Shooting with a truncated series for a quadratic-plus-quartic potential in three dimensions

(a) A particle in three dimensions has H = −∇² + V with V = r⁴/10 + 2r² (ħ²/2m = 1). E₀ is its lowest energy with angular momentum ℓ = 2. Enclose E₀ with a few terms of a Taylor series.
(b) As in (a), with V = r⁴/2 + 2r².

(a) Writing ψ = r²Yf(r), with Y a spherical harmonic, makes f a radial function in 7 dimensions, with ∇²f = f″ + 6f′/r and weight r⁶.

Solve (H − E)Pφ = 0 by a series P = Σcₙrⁿ with c₀ = 1, and cut it off, leaving (H − E)Pφ = Rφ. If P > 0 and R ≥ 0, Barta's inequality gives E₀ ≥ E. If R ≤ 0 up to a first zero of P, then Pφ cut off there is a trial state, and E₀ ≤ E.

With E = 21/2 and φ = e^(−r²), n(n + 5)cₙ = (4n − 9/2)cₙ₋₂ − 2cₙ₋₄ + (1/10)cₙ₋₆. So c₂ = (7/2)/14 = 1/4 and c₄ = (23/8 − 2)/36 = 7/288. Stopping there,
  P = 7r⁴/288 + r²/4 + 1 > 0
  R = 7r⁸/2880 − 17r⁶/720 + 71r⁴/960 = (7/2880)r⁴(r² − 34/7)² + 67r⁴/4032 ≥ 0
so E₀ ≥ 21/2 = 10.5.

With E = 11 and φ = e^(−3r²/4), n(n + 5)cₙ = (3n − 13/2)cₙ₋₂ − (1/4)cₙ₋₄ + (1/10)cₙ₋₆. So c₂ = (−1/2)/14 = −1/28 and c₄ = (−11/56 − 1/4)/36 = −25/2016. Stopping there,
  P(4) = 1 − 4/7 − 200/63 < 0
  −R = 5r⁸/4032 + 19r⁶/40320 + 97r⁴/2880 ≥ 0 up to r = 4
so E₀ ≤ 11.

So 10.50 ≤ E₀ ≤ 11.00, a gap of 4.7% of the height above the bottom of the well. Numerically (uncertified) E₀ ≈ 10.587. On the same scale the lower bound misses it by 0.82%, and the upper by 3.9%.

(b) With E = 12 and φ = e^(−5r²/4), n(n + 5)cₙ = (5n − 9/2)cₙ₋₂ − (17/4)cₙ₋₄ + (1/2)cₙ₋₆. So c₂ = (11/2)/14 = 11/28 and c₄ = (341/56 − 17/4)/36 = 103/2016. Stopping there,
  P = 103r⁴/2016 + 11r²/28 + 1 > 0
  R = 103r⁸/4032 − 167r⁶/8064 + 179r⁴/1344 = (103/4032)r⁴(r² − 167/412)² + 122441r⁴/949248 ≥ 0
so E₀ ≥ 12.

With E = 63/5 and φ = e^(−r²), n(n + 5)cₙ = (4n − 33/5)cₙ₋₂ − 2cₙ₋₄ + (1/2)cₙ₋₆. So c₂ = (7/5)/14 = 1/10 and c₄ = (47/50 − 2)/36 = −53/1800. Stopping there,
  P(4) = 1 + 8/5 − 1696/225 < 0
  −R = 53r⁸/3600 − 49r⁶/450 + 637r⁴/3000 = (53/3600)r⁴(r² − 196/53)² + 5243r⁴/477000 ≥ 0 up to r = 4
so E₀ ≤ 63/5 = 12.6.

So 12.00 ≤ E₀ ≤ 12.60, a gap of 4.8% of the height above the bottom of the well. Numerically (uncertified) E₀ ≈ 12.440. On the same scale the lower bound misses it by 3.5%, and the upper by 1.3%.